Proving the ground-state spin of benzocyclobutadiene as a site energy varies

The molecule is C₈H₆, with the SMILES C1=Cc2ccccc21. Its eight carbons, numbered in that order, have one π orbital each, and the nine bonds are 1–2–…–8, 1–8 and 3–8. The Hamiltonian is H = −t Σ hᵢⱼ + U Σ nᵢ↑nᵢ↓, where hᵢⱼ = Σσ (c†ᵢσ cⱼσ + h.c.) hops along a bond. Here t = 1 and U = 4, so energies are in units of t.

Let H(λ) be this Hamiltonian with the energy of atoms 3 and 8 lowered by λ. E(S) is the finite model's lowest energy with eight electrons and total spin S. Which spin is lowest at each point of 3 ≤ λ ≤ 6?

Lower bounds are rounded down, intervals where the spin is proved are rounded inwards, and those that contain a crossing outwards. Percentages come from the printed intervals.

Values on a grid prove nothing in between, but each E is a minimum of functions linear in λ, and so is concave. It therefore lies above the chord through any two lower bounds, between their points, and below the straight line ⟨H(λ)⟩ of any one trial state, whose slope is that state's occupation of the shifted sites, with a minus sign. The lower bounds below come from verified Cholesky factorizations (the numbers of multiplets are 1764 for S = 0 and 2352 for S = 1; 20 s in all), and the lines from the lowest state at each point, rounded upwards.

λ | E(0) ≥ | line above E(0) | E(1) ≥ | line above E(1) | other spins ≥
3 | −11.7421 | −3.8339 − 2.636λ | −11.4941 | −3.3153 − 2.7262λ | −10.2151
4 | −14.5365 | −2.711 − 2.9563λ | −14.4035 | −2.0407 − 3.0906λ | −13.0755
4.8 | −17.0053 | −1.5803 − 3.2135λ | −16.9809 | −0.9331 − 3.3432λ | −15.7424
5 | −17.6542 | −1.2815 − 3.2745λ | −17.6550 | −0.6703 − 3.3969λ | −16.4349
5.2 | −18.3150 | −0.9825 − 3.3331λ | −18.3394 | −0.4171 − 3.4465λ | −17.1361
6 | −21.0661 | 0.144 − 3.5349λ | −21.1648 | 0.4792 − 3.6073λ | −20.0137

The lines above E(0) from λ = 3 and 4 meet at λ ≈ 3.50578, at a height of −13.0751. The nearest rival chord, under E(1), is at −12.9656 there and clears both ends too, so S = 0 on that whole interval. Between λ = 4.8 and 5, the chord under E(1) minus the line −1.5803 − 3.2135λ above E(0) goes from 0.0242 to −0.0072, which gives S = 0 from 4.8 up to 4.954. Between λ = 5.2 and 5, the chord under E(0) minus the line −0.4171 − 3.4465λ above E(1) goes from 0.0239 to −0.0046, which gives S = 1 from 5.2 down to 5.033. The points were chosen one at a time, each near the middle of a long stretch that was still open. Using every interval's chords and the lines from its two ends, they decide this much:

point added | proved | share of the range left open
3 and 6 | S = 0 on (3, 3.42); S = 1 on (5.81, 6) | 80%
5 | S = 0 on (3, 3.55); S = 1 on (5, 5.04) and (5.5, 6) | 64%
4 | S = 0 on (3, 4.44); S = 1 on (5, 5.04) and (5.5, 6) | 34%
4.8 | S = 0 on (3, 4.98); S = 1 on (5, 5.04) and (5.5, 6) | 16%
5.2 | S = 0 on (3, 4.9895); S = 1 on (4.9961, 6) | 0.22%

The singlet and the triplet cross somewhere in 4.9895 ≤ λ ≤ 4.9961. At λ = 5 their lines' slopes are −3.2745 and −3.3969, so raising λ favours the triplet.